A donor with mass ratio 2, m = 2: a lower bound from the local energy, built term by term

An electron moves at distance r from a charge 1 fixed at the origin, and at distance ρ from the z axis. Its mass is 2 along z and 1 across, so throughout, the z terms of ∇² and of products of gradients are divided by 2. E is the lowest level with angular momentum 2 about the z axis. In the crystal's effective atomic units
  H = −∇²/2 + V, with V = −1/r.
A large variational calculation gives E ≈ −0.0606688 (computed), and the continuum for this symmetry starts at 0. The task is to prove a lower bound without a basis set.

The configurations are 0 ≤ ρ ≤ r. The lowest state is unique and has no nodes beyond those that its symmetry forces, so it is χ times a function of r and ρ, where χ = (x + iy)². As ∇²χ = 0, ∇²(χf) = χΔf, where Δf = ∇²f + 2∇χ·∇f/χ. Then
  |∇r|² = 1/2 + ρ²/(2r²), |∇ρ|² = 1, ∇r·∇ρ = ρ/r, Δr = 6/r − ρ²/(2r³), Δρ = 5/ρ.

The local energy of φ = χ exp(−S) is
  W = Hφ/φ = V + ΔS/2 − |∇S|²/2.
For any state ψ of this form, integration by parts gives ⟨ψ|H − W|ψ⟩ = ∫|∇ψ − ψ∇φ/φ|²/2 ≥ 0, so E ≥ inf W (Barta's inequality). Here S must be finite inside the region. It may have cusps, but no kink across a surface, which would add a delta function to W. W is concave in the coefficients of S, so optimizing them is a convex problem with one constraint for each configuration, and only a few constraints are active. Adding a multiple of f to S changes W at the rate Δf/2 − ∇S·∇f. It can raise the best bound by at most its coefficient times the sum of these rates, weighted by the active constraints' Lagrange multipliers. Limits are for ε → 0⁺. Where W diverges, the constraint is that its leading coefficient is not negative, and the rates are those of that coefficient. The rates use the printed coefficients. Multipliers and optimized values are only computed. The multipliers add up to 1, apart from those where W diverges, and negligible ones are left out. “Proved” means that W ≥ the bound, with its denominators cleared, was verified rigorously for all configurations by Bernstein subdivision. Proved bounds are rounded down, and the gaps and their percentages come from the bounds and E as printed.

Start with S = αr, for which
  W = (3α − 1)/r − αρ²/(4r³) − α²/4 − α²ρ²/(4r²).
With α = 0.364, E ≥ −0.0663 is proved, which leaves a gap of 0.0056 to the computed E.
At the optimum, the active constraints are:
  (1) r = 5, ρ = 5 (perpendicular to the axis): W = −α²/2 + 11α/20 − 1/5, multiplier 0.66
  (2) r = 1/ε, ρ = 1/ε (far away, perpendicular to the axis): W → −α²/2, multiplier 0.34
Constraint (1) lies on r = ρ, where
  W = (11α − 4)/(4ρ) − α²/2.

Each new term comes from a scan of simple ones, with constants sized from the variational wave function. Every candidate in turn is added, with all the coefficients roughly optimized, and one is picked by how much of the gap it closes, with a penalty for a long Δf. The other candidates shown are sampled afterwards, favouring those that gain, but leaving out any that beat it or nearly tie. Pairs of the candidates shown are tried too, though some may be skipped. A pair is kept only if it looks clearly better than those tried that include the term picked and have no tiny coefficient. The search also tries dropping a term that it added earlier, or changing any constant in it. These tries are reported only when they are adopted.

Round 1. About 70 candidates are tried for a term βf, including these:
  f = ρ²/(3 + r), Δf = 12/(3 + r) − 10ρ²/(r(3 + r)²) + ρ⁴/(2r³(3 + r)²) + ρ⁴/(r²(3 + r)³) + ρ²/(3 + r)³.
  f = ρ⁶/r⁵, Δf = 60ρ⁴/r⁵ − 75ρ⁶/r⁷ + 35ρ⁸/(2r⁹).
  f = ln(3 + r² − ρ²), Δf = (3 − r² + ρ²)/(3 + r² − ρ²)².
  f = ln(300 + ρ²), Δf = 12/(300 + ρ²) − 4ρ²/(300 + ρ²)².
  f = ρ²/(30 + r), Δf = 12/(30 + r) − 10ρ²/(r(30 + r)²) + ρ⁴/(2r³(30 + r)²) + ρ⁴/(r²(30 + r)³) + ρ²/(30 + r)³.
  f = ρ³/r², Δf = 21ρ/r² − 21ρ³/r⁴ + 4ρ⁵/r⁶.
The rates are left out, because not all their weighted sums are reliable.
With all the coefficients optimized again:
  f | best β | bound
  ρ²/(3 + r) | −0.10 | −0.0621
  ρ⁶/r⁵ | −0.0083 | −0.0649
  ln(3 + r² − ρ²) | no gain (meaning under about 1% of what is left to gain)
  ln(300 + ρ²) | no gain
  ρ²/(30 + r) | no gain
  ρ³/r² | −0.019 | −0.0643
Keep ρ²/(3 + r), so that S = αr + βρ²/(3 + r).
With β = −0.101 and α = 0.452, E ≥ −0.06212 is proved, which leaves a gap of 0.0015.
At the optimum, the active constraints are:
  (1) r = 7.8, ρ = 7.8 (perpendicular to the axis): multiplier 0.91
  (2) r = 10, ρ = 0 (along the axis): W = −α²/4 + 3α/10 + 6β/13 − 1/10, multiplier 0.09
Constraint (2) lies on ρ = 0, where
  W = (3α − 1)/r − α²/4 + 6β/(3 + r).

Round 2. About 60 candidates are tried for a term γf, including these:
  f = ρ³/r².
  f = ln(100 + ρ²), Δf = 12/(100 + ρ²) − 4ρ²/(100 + ρ²)².
  f = ρ²/(300 + ρ²), Δf = 12/(300 + ρ²) − 20ρ²/(300 + ρ²)² + 8ρ⁴/(300 + ρ²)³.
  f = ρ³/(3 + r)², Δf = 21ρ/(3 + r)² − 24ρ³/(r(3 + r)³) + ρ⁵/(r³(3 + r)³) + 3ρ⁵/(r²(3 + r)⁴) + 3ρ³/(3 + r)⁴.
  f = ρ²/(3 + ρ), Δf = 12/(3 + ρ) − 9ρ/(3 + ρ)² + 2ρ²/(3 + ρ)³.
  f = ρ⁴/r², Δf = 32ρ²/r² − 25ρ⁴/r⁴ + 4ρ⁶/r⁶. It makes ε²W → −2γ² at r = 1/ε, ρ = 1/ε, so γ = 0.
  f = ln(30 + r² − ρ²), Δf = 1/(30 + r² − ρ²) − 2r²/(30 + r² − ρ²)² + 2ρ²/(30 + r² − ρ²)².
With all the coefficients optimized again:
  f | rates at (1), (2) | weighted sum | best γ | bound
  ρ³/r² | −0.10, 0 | −0.091 | −0.023 | −0.06121
  ln(100 + ρ²) | −0.0022, 0.06 | 0.0034 | 0.36 | −0.06152
  ρ²/(300 + ρ²) | −0.00063, 0.02 | 0.0012 | 0.66 | −0.06166
  ρ³/(3 + r)² | −0.040, 0 | −0.036 | −0.025 | −0.06172
  ρ²/(3 + ρ) | −0.028, 2 | 0.15 | 0.091 | −0.06132
  ln(30 + r² − ρ²) | 0.017, −0.037 | 0.012 | 0.077 | −0.06138
Keep ρ³/r², so that S = αr + βρ²/(3 + r) + γρ³/r².
With γ = −0.02, β = −0.075 and α = 0.4445, E ≥ −0.06123 is proved, which leaves a gap of 0.00056.
At the optimum, the active constraints are:
  (1) r = 9.2, ρ = 9.2 (perpendicular to the axis): multiplier 0.726
  (2) r = 6.2, ρ = 5 (at 54° to the axis): multiplier 0.27
  (3) r = 1/ε, ρ = 1/ε (far away, perpendicular to the axis): W → −α²/2 − αβ − αγ − β²/2 − βγ − γ²/2, multiplier 0.004

Round 3. About 60 candidates are tried for a term δf, including these:
  f = r²/(3 + r), Δf = 13/(3 + r) − 8r/(3 + r)² − 3ρ²/(2r(3 + r)²) + r²/(3 + r)³ + ρ²/(3 + r)³.
  f = ρ⁴/(300 + r²), Δf = 32ρ²/(300 + r²) − 29ρ⁴/(300 + r²)² + 4r²ρ⁴/(300 + r²)³ + 4ρ⁶/(300 + r²)³. It makes ε²W → −2δ² at r = 1/ε, ρ = 1/ε, so δ = 0.
  f = ln(30 + r²), Δf = 13/(30 + r²) − 2r²/(30 + r²)² − 2ρ²/(30 + r²)².
  f = ln(30 + r² − ρ²).
  f = ln(300 + r²), Δf = 13/(300 + r²) − 2r²/(300 + r²)² − 2ρ²/(300 + r²)².
  f = r²ρ²/(300 + r²), Δf = 12r²/(300 + r²) + 21ρ²/(300 + r²) − 25r²ρ²/(300 + r²)² − 4ρ⁴/(300 + r²)² + 4r⁴ρ²/(300 + r²)³ + 4r²ρ⁴/(300 + r²)³. It makes ε²W → −2δ² at r = 1/ε, ρ = 1/ε, so δ = 0.
  f = ρ⁴/(3 + r)⁴, Δf = 32ρ²/(3 + r)⁴ − 56ρ⁴/(r(3 + r)⁵) + 2ρ⁶/(r³(3 + r)⁵) + 10ρ⁶/(r²(3 + r)⁶) + 10ρ⁴/(3 + r)⁶.
With all the coefficients optimized again:
  f | rates at (1), (2), (3) | weighted sum | best δ | bound
  r²/(3 + r) | −0.0468, 0.146, −0.350 | 0.0040 | 0.041 | −0.06110
  ln(30 + r²) | −0.013, 0.026, 0 | −0.0024 | no gain
  ln(30 + r² − ρ²) | 0.017, −0.020, 0.017 | 0.0070 | 0.020 | −0.06111
  ln(300 + r²) | −0.0012, 0.0075, 0 | 0.0012 | 0.15 | −0.06108
  ρ⁴/(3 + r)⁴ | −0.0072, 0.015, 0 | −0.0012 | −0.023 | −0.06119
Keep ln(300 + r²), so that S = αr + βρ²/(3 + r) + γρ³/r² + δ ln(300 + r²).
With δ = 0.15, γ = −0.016, β = −0.0813 and α = 0.4383, E ≥ −0.06109 is proved, which leaves a gap of 0.00042.
At the optimum, the active constraints are:
  (1) r = 6.5, ρ = 6.5 (perpendicular to the axis): multiplier 0.4
  (2) r = 16, ρ = 16 (perpendicular to the axis): multiplier 0.37
  (3) r = 6.2, ρ = 4.7 (at 49° to the axis): multiplier 0.23

Round 4. Try other constants in the term ρ²/(3 + r), written as ρ²/(k + r):
  k = 0.5: −0.06240
  k = 1: −0.06174
  k = 10: −0.06091
  k = 20: −0.06104
Keep k = 10, so that S = αr + βρ²/(10 + r) + γρ³/r² + δ ln(300 + r²).
With δ = 0.8, γ = −0.029, β = −0.095 and α = 0.4131, E ≥ −0.06093 is proved, which leaves a gap of 0.00026.
At the optimum, the active constraints are:
  (1) r = 5.6, ρ = 5.26 (at 70° to the axis): multiplier 0.42
  (2) r = 12.3, ρ = 12.3 (perpendicular to the axis): multiplier 0.41
  (3) r = 12.3, ρ = 10.2 (at 56° to the axis): multiplier 0.17

Round 5. About 55 candidates are tried for a term ηf, including these:
  f = ρ⁴/(30 + r)², Δf = 32ρ²/(30 + r)² − 28ρ⁴/(r(30 + r)³) + ρ⁶/(r³(30 + r)³) + 3ρ⁶/(r²(30 + r)⁴) + 3ρ⁴/(30 + r)⁴. It makes ε²W → −2η² at r = 1/ε, ρ = 1/ε, so η = 0.
  f = r², Δf = 13. It makes ε²W → −η² at r = 1/ε, ρ = 0, so η = 0.
  f = ρ²/(3 + r)², Δf = 12/(3 + r)² − 20ρ²/(r(3 + r)³) + ρ⁴/(r³(3 + r)³) + 3ρ⁴/(r²(3 + r)⁴) + 3ρ²/(3 + r)⁴.
  f = ρ⁶/r⁵.
  f = ρ⁴/(3 + r)⁴.
With all the coefficients optimized again:
  f | rates at (1), (2), (3) | weighted sum | best η | bound
  ρ²/(3 + r)² | 0.0039, −0.0060, 0.0015 | −0.00057 | −0.13 | −0.060864
  ρ⁶/r⁵ | 0.24, −0.25, 0.17 | 0.027 | 0.0014 | −0.060891
  ρ⁴/(3 + r)⁴ | 0.0070, −0.0073, 0.0034 | 0.00053 | 0.080 | −0.060887
Keep ρ²/(3 + r)², so that S = αr + βρ²/(10 + r) + γρ³/r² + δ ln(300 + r²) + ηρ²/(3 + r)².
With η = −0.13, δ = 0.7, γ = −0.02, β = −0.1055 and α = 0.4199, E ≥ −0.060872 is proved, which leaves a gap of 0.00020.

In all, S = 0.4199r − 0.1055ρ²/(10 + r) − 0.02ρ³/r² + 0.7 ln(300 + r²) − 0.13ρ²/(3 + r)²
gives E ≥ −0.060872. The gap is 3.6% of the first one, and 0.33% of the binding energy. Optimized, all the terms give −0.06086, and leaving out one that was added earlier would give:
  without ρ²/(10 + r): −0.0643
  without ρ³/r²: −0.06163
  without ln(300 + r²): −0.06139